Random pinning in a harmonic Kekulé honeycomb lattice: the zero-point energy

Atoms of mass 1 on the infinite Kekulé honeycomb lattice (disjoint hexagons, joined by link bonds) have one displacement x each. A site has 2 hexagon bonds and 1 link bond. A bond costs ½K(x_i − x_j)², with K = 4 (hexagon) and 1 (link), and each site has a tether 8x². Independently, with probability 1/3, each tether has its stiffness multiplied by 9.
Bound the quantum ground-state energy per atom, e, with ħ = 1.

Bounds and ranges, including those in percent, are rounded outwards (lower ends down, upper ends up). Gaps and other percentages come from the printed bounds.

Let ξ = 1 or 9 be the factor on a tether's stiffness, so that ξ_k = ⟨ξᵏ⟩ = 11/3, 83/3, 731/3, 6563/3. With D the force-constant matrix in mass-weighted coordinates, e = ½ tr √D per atom. This is 2.483060 to 2.483061 if every ξ = 1, and 6.183567 to 6.183568 if every ξ = 9. It is jointly concave in the ξ's and, as a trace norm, jointly convex in their square roots. By Jensen's inequality, the uniform crystal with ξ = 11/3 gives e ≤ 4.110, and that with ξ = 25/9 = ⟨√ξ⟩² gives e ≥ 3.649. Raising one ξ lowers D^(−1/2), and with it the slope of e in any other, so e is also concave in the probability. Two pure domains thus give e ≥ 2/3 × 2.483060 + 1/3 × 6.183567 ≥ 3.716.

At most μ₀ = 1 mode per atom can have ω > 0. The moments μ_k = tr Dᵏ per atom are sums over closed walks on the atoms. Staying has the weight (9 + 16ξ)/m, and stepping along a bond −K/m. Using one tether j times brings a factor ξ_j:
μ₁ = 9 + 16ξ₁ = 203/3
μ₂ = 114 + 288ξ₁ + 256ξ₂ = 24758/3
μ₃ = 1620 + 5472ξ₁ + 6912ξ₂ + 4096ξ₃ = 3632924/3
μ₄ = 24264 + 103680ξ₁ + 158208ξ₂ + 16896ξ₁² + 147456ξ₃ + 65536ξ₄ = 184309704

Now 2e sums ω over the modes, and μ_k sums ω²ᵏ. By Hölder's inequality, e ≤ ½√(μ₀μ₁) ≤ 4.1130 and e ≥ ½√(μ₁³/μ₂) ≥ 3.0636. Polynomials that are nonnegative for ω ≥ 0 and have no odd power beyond ω, summed over the modes, do better:
(ω − 5)²(ω − 12)²(ω² + 34ω + 349) = ω⁶ − 398ω⁴ + 76981ω² − 589560ω + 1256400 ≥ 0, so 1179120e ≤ 1256400μ₀ + 76981μ₁ − 398μ₂ + μ₃, or e ≤ 3.7247.
ω(ω − 5)²(ω − 12)²(349ω³ + 11866ω² + 139141ω + 589560) = 349ω⁸ − 121562ω⁶ + 13913389ω⁴ − 701794800ω² + 2122416000ω ≥ 0, so 4244832000e ≥ 701794800μ₁ − 13913389μ₂ + 121562μ₃ − 349μ₄, or e ≥ 3.6632.

Such polynomials with n double roots need the moments up to μ_2n, and the best roots are Gauss nodes. The moments are exact, from an expansion in the fluctuations of ξ with the listed number of terms.
n | μ_2n/μ_(2n−1) | terms | e ≥ | e ≤ | gap/upper bound | seconds from n − 1 to n
2 | 152 | 17 | 3.7009 | 3.7228 | 0.59% | 0.002
3 | 153 | 50 | 3.7105 | 3.7200 | 0.26% | 0.002
4 | 154 | 137 | 3.718626 | 3.718915 | 0.0078% | 0.002
5 | 154 | 365 | 3.718758 | 3.718898 | 0.0038% | 0.003
6 | 154 | 950 | 3.718884 | 3.718889 | 0.00013% | 0.005
In all, 3.718884 ≤ e ≤ 3.718889.

The random mixture lies 0.062% to 0.063% above two pure domains. At other probabilities, with n = 14:
probability | μ₁ | μ₂ | e ≥ | e ≤ | excess over domains
0.1 | 37.8 | 2936.4 | 2.854057 | 2.854058 | 0.033% to 0.034%
0.25 | 57 | 6354 | 3.410152 | 3.410153 | 0.057% to 0.058%
0.5 | 89 | 12050 | 4.335921 | 4.335922 | 0.060% to 0.061%
0.75 | 121 | 17746 | 5.260386 | 5.260387 | 0.036% to 0.038%
0.9 | 140.2 | 21163.6 | 5.814448 | 5.814449 | 0.016% to 0.017%